Bose–Hubbard model on the nbo net at filling 1

Each site of the infinite nbo net (the face and edge centres of a cubic lattice, with square-planar bonds) holds any number of bosons, n = b†b. A site has 4 neighbours.
H = −Σ_⟨ij⟩ K_ij + Σ u_i, with K_ij = b_i†b_j + h.c. and u = 4n(n − 1).
Bound e, the lowest energy per site at mean density ⟨n⟩ = 1.

Bounds and percentage ranges are rounded outwards (lower ends down, upper ends up). Gaps and other percentages come from the printed numbers.

Anderson's bound writes H as a sum of overlapping cluster Hamiltonians h, each at least its lowest level. Single bonds need no chemical potential here. Each h conserves N = Σ n, so small N can be diagonalized (levels at or near the minimum are rounded down, to certified floors). For the tail of large N, h is bounded by a sum of one-site floors, since ±K_ij ≤ n_i + n_j.
A bond has h = −K₁₂ + ¼(u₁ + u₂). On |1, 1⟩, |2, 0⟩ (symmetrized) it is [0, −2; −2, 2]. For N = 0…2 the lowest levels are 0, −1, −1.2361. For whole n the floor is n² − 2n ≥ n − 2 on each end, so h ≥ N − 4, which is at least −1 from N = 3 on. So e ≥ 2 × (−1.2361) ≥ −2.473.

For the star of bonds around a site, let h be 0.6u − 1.01n at the centre, plus the mean of 0.4u + 0.11n − 2K over its 4 neighbours. For N = 0…9 the lowest levels are 0, −1.618, −2.209, −2.574, −2.7577, −2.7576, −2.548, −2.136, −1.532, −0.738. For whole n the floor is 2.4n² − 5.41n ≥ n − 4.01 on the centre and 0.4n² − 0.8725n ≥ n − 2.145 on each of 4 tips, so h ≥ N − 12.59, which is at least −2.59 from N = 10 on. The stars add up to H with u replaced by u − 0.9n, so e ≥ 0.9 − 2.7577 ≥ −1.858.

Trial states bound e from above. The best Gutzwiller product of one-site states that was found has probabilities P(0), P(1), … ≈ 0.197, 0.618, 0.174, 0.011, <0.001, … with |⟨b⟩| = 0.89. From its unrounded amplitudes, on-site energy 1.6731 and hopping −3.1847 give e ≤ −1.511. Products of clusters of 2 sites, holding 1/4 of the bonds, give −1.534. Those of 4 sites, holding 3/8 of the bonds, give −1.547.

In the table, a cluster's bonds first have equal weights within a class, each with its share of its ends. Then each u, n and bond gets its own weight. The chemical potential is optimized for every entry. Sectors up to the listed N are certified one by one, on symmetric states, which hold the lowest level by Perron–Frobenius. A double star is a bond and every bond that touches it. Gaps from the reweighted bounds to −1.547 are relative to T = 3.19, the size of the hopping energy in the cluster product.
clusters | sites | N ≤ | states in the largest sector | e ≥ (equal) | e ≥ (reweighted) | gap | seconds
bonds | 2 | 24 | 13 | −2.473 | −2.473 | 29% | 0.06
stars | 5 | 9 | 71 | −1.872 | −1.858 | 9.7% | 0.1
hexagons | 6 | 11 | 392 | −1.897 | −1.897 | 11% | 0.1
double stars | 8 | 17 | 11514 | −1.796 | −1.763 | 6.8% | 2

Once averaged over the lattice's symmetries, a state has the same ⟨n⟩, ⟨u⟩ and ⟨K⟩ throughout each class, and reweighting exploits that. The optimum of the equally weighted double stars has these uncertified averages:
part | averages | its best share of the class's u or K
α: 2 sites of degree 4 | ⟨n⟩ = 1.00, ⟨u⟩ = 1.56 | 0.70
β: 6 sites of degree 1 | ⟨n⟩ = 1.00, ⟨u⟩ = 1.34 | 0.30
1 bond α–α | ⟨K⟩ = 1.50 | 0.29
6 bonds α–β | ⟨K⟩ = 1.65 | 0.71
After reweighting, ⟨u⟩ = 1.50 on sites and ⟨K⟩ = 1.63 on bonds. Leaving the weights of n, of u or of the bonds unoptimized gives −1.768, −1.785 or −1.788. With all weights free, also making equivalent sites agree on every P(n) up to n = 4 adds nothing visible. At the reweighted optimum (−1.763) the 8-site cluster has N = 8, and P(n) ≈ 0.180, 0.648, 0.164, 0.008, <0.001, … on a site of degree 4, against 0.194, 0.623, 0.172, 0.011, <0.001, … in the cluster product. Thus −1.763 ≤ e ≤ −1.547, and the Gutzwiller bound is too high by 1.1% to 7.9% of T.

With the hopping scaled by s, using reweighted stars:
s | e ≥ | Gutzwiller e ≤ | its largest |⟨b⟩|
1/4 | −0.085 | 0.000 | 0
1/2 | −0.438 | −0.165 | 0.67
3/4 | −1.073 | −0.759 | 0.83
5/4 | −2.714 | −2.337 | 0.92
3/2 | −3.609 | −3.205 | 0.94
2 | −5.462 | −5.014 | 0.96
As e is concave in s, the true hopping energy at s = 1 is at least (−5.462 + 1.547)/1 = −3.915 and at most (−1.547 + 0.438)/0.5 = −2.218.